Bound states of a waveguide link with two leads

· · · A · ·
← B · C · ·
· D E F G H
· · · I · ↓

A to I are unit squares. Each arrow continues its row or column to infinity. With hard walls, bound the eigenvalues λₙ of −∇² below the continuum.

Bounds are rounded outwards (lower ones down, upper ones up). Gaps and binding energies come from the printed numbers.

The leads are 1 wide, so the continuum's edge is π² = 9.869604. Hersch's method gives each shared border its own number p, and adds p∫ψ² over that border to the energy on one side and −p∫ψ² on the other, which changes nothing in total. Each piece then separates into intervals with these Robin coefficients at their ends (∞ at walls), and λ₁ is at least the lowest piece's level. The table gives each interval's two coefficients and its ground state, with rounded constants and coordinates measured within the piece, and adds up the exact levels, each rounded down.

piece | x ends: ground state | y ends: ground state | level ≥
A | (∞, ∞): sin(πx) | (−2, ∞): sinh(1.92(1−y)) | 9.86 − 3.67 = 6.19
B | (1.99, ∞): sin(2.29(1−x)) | (−0.7, ∞): sin(0.921(1−y)) | 5.22 + 0.84 = 6.06
C | (∞, ∞): sin(πx) | (−2, 2): exp(−2y) | 9.86 − 4.00 = 5.86
D | (∞, −0.1): sin(1.50x) | (∞, 0.7): sin(1.92y) | 2.26 + 3.68 = 5.94
E | (0.1, −1.9): cosh(1.97x + 0.051) | (∞, ∞): sin(πy) | −3.88 + 9.86 = 5.98
F | (1.9, 1.9): cos(1.69x − 0.84) | (2, 2): cos(1.72y − 0.86) | 2.85 + 2.96 = 5.81
G | (−1.9, 0.7): cosh(1.94(1−x) + 0.38) | (∞, ∞): sin(πy) | −3.76 + 9.86 = 6.10
H | (−0.7, ∞): sin(0.921(1−x)) | (1.99, ∞): sin(2.29(1−y)) | 0.84 + 5.22 = 6.06
I | (∞, ∞): sin(πx) | (∞, −2): sinh(1.92y) | 9.86 − 3.67 = 6.19

The leads at B and H, with p = −1.99, have π² − 1.99² ≥ 5.90. So λ₁ ≥ 5.81.

Cutting off a lead 1.5 widths down with a Robin wall of coefficient κ leaves a tail that costs at least its threshold minus κ². So λₙ is at least the smaller of that and the cut region's n-th level, which finite elements bound by Lehmann–Goerisch. The same functions, with tails that decay at the rate κ, give upper bounds. Binding is the edge minus the upper bound.

n | κ | lower | upper | binding/edge | gap/binding
1 | 1.828 | 6.52512 | 6.52530 | 33.9% | 0.0054%
2 | 1.141 | 8.56680 | 8.56738 | 13.2% | 0.045%
3 | 0.751 | 9.30516 | 9.30536 | 5.72% | 0.035%

Neumann cuts at the arrows' tails leave level 4 at or above 11.42, so exactly three levels lie below the edge. The maps give the trial probabilities in percent (uncertified), with the sign of ψ, or ± where both signs matter.

n = 1, with under 1% in the leads:
 ·  · <1  ·  ·
<1  ·  8  ·  ·
 1  9 67  8 <1
 ·  ·  7  ·  ·

n = 2, with 14% in the leads:
  ·   ·  <1   ·   ·
+39   ·  <1   ·   ·
+37  +8  −1  −1  <1
  ·   ·  <1   ·   ·

n = 3, with 34% in the leads:
  ·   ·  <1   ·   ·
 +1   ·  <1   ·   ·
 <1  −1  −2 +15 +47
  ·   ·  <1   ·   ·